Saturation field of competing exchange on the square-kagome lattice with the diagonals of its squares, J = (0.5, 0.8, −1)

Spins 1/2 sit on the infinite square-kagome lattice with the diagonals of its squares. Its 2D cell has six sites (A1 to A4, B1, B2), and B2(−1,0) is B2 shifted by (−1,0) cells. Each cell's 14 bonds form three symmetry classes:
class 1, J₁ = 0.5: A1–B1, A1–B2(−1,0), A2–B1(0,−1), A2–B2, A3–B1(0,−1), A3–B2(−1,0), A4–B1, A4–B2 (making a connected net)
class 2, J₂ = 0.8: A1–A3, A1–A4, A2–A3, A2–A4 (making squares)
class 3, J₃ = −1: A1–A2, A3–A4 (diagonals, making dimers)
H = Σ J Sᵢ·Sⱼ − h Σ Sᶻᵢ counts each bond once, with ħ = 1. Bound h*, the least h at which the fully polarized state is a ground state.

Bounds are rounded outwards (lower ones down, upper ones up), and a tiny safety margin can shift even round values. Gaps come from the printed bounds.

Let p₁, p₂, p₃ average the singlet projector Π = 1/4 − S·S by class, and n average ν = 1/2 − Sᶻ. A cell's energy exceeds the polarized state's by −4p₁ − 3.2 p₂ + 2p₃ + 6hn. Since 0 ≤ Πᵢⱼ ≤ νᵢ + νⱼ, and the antiferromagnetic couplings sum to 2.6 at A1 and 2 at B1, h* ≤ 2.6.

Give a magnon, or one flipped spin, the amplitudes u = 1, 1, −1, −1, 0, 0 on A1, A2, A3, A4, B1, B2 in every cell. A bond's Π is then (Δu)²/2, and by class Σ(Δu)² is 8 × 1² = 8, 4 × 2² = 16 and 0. So h* ≥ (0.5 × 8 + 0.8 × 16)/(2 × 4) = 21/10 = 2.1.

A search for compact bound states of two, three or four magnons found none that beats one magnon.

Spread the coefficients of −4p₁ − 3.2 p₂ + 2p₃ + 6hn over a cluster to make an operator W, perhaps with added terms whose weights cancel over equivalent places. If W ≥ 0, then summing its symmetry copies shows that no state lies below the polarized one, so h* ≤ h. Here is one of 12 clusters tried with tuned weights, the best trade-off of bound and simplicity in its size range:
I, A1 with four of its five neighbours: A1, A3, A4, B1, B2(−1,0)
The table has the best h at which a search by Newton's method certified each, to 0.001, with the number of free weights in brackets.
cluster | sites | equal weights | tuned weights | added pair terms | added three-site terms | gap relative to 2.100 | seconds
I | 5 | 2.518 | 2.101 (2) | 2.101 (4) | 2.101 (5) | 0.048% | 0.3

At h = 2.11, number the sites of I from 1 to 5 and share out these weights evenly:
Π, class 1, total −4: −2 over 1–4, 1–5; −2 over 2–5, 3–4
Π, class 2, total −3.2: −3.2 over 1–2, 1–3
Π, class 3, total 2: 2 over 2–3
ν, A sites, total 8.44: 4.2 over 1; 4.24 over 2, 3
ν, B sites, total 4.22: 4.22 over 4, 5
With 1 to 5 flipped spins, W's lowest levels are 0.013, 0.94, 3.0, 5.4, 13. Interval Cholesky factorization proves W ≥ 0.013 outside the polarized state, where it vanishes, so h* ≤ 2.11. The table's 2.101 comes from a separate certificate at that h, with the weights tuned to seven decimals.

The best upper bound is the table's entry for I with tuned weights, whose certificate isn't printed. So 2.100 ≤ h* ≤ 2.101. The two sides are only 0.001 apart.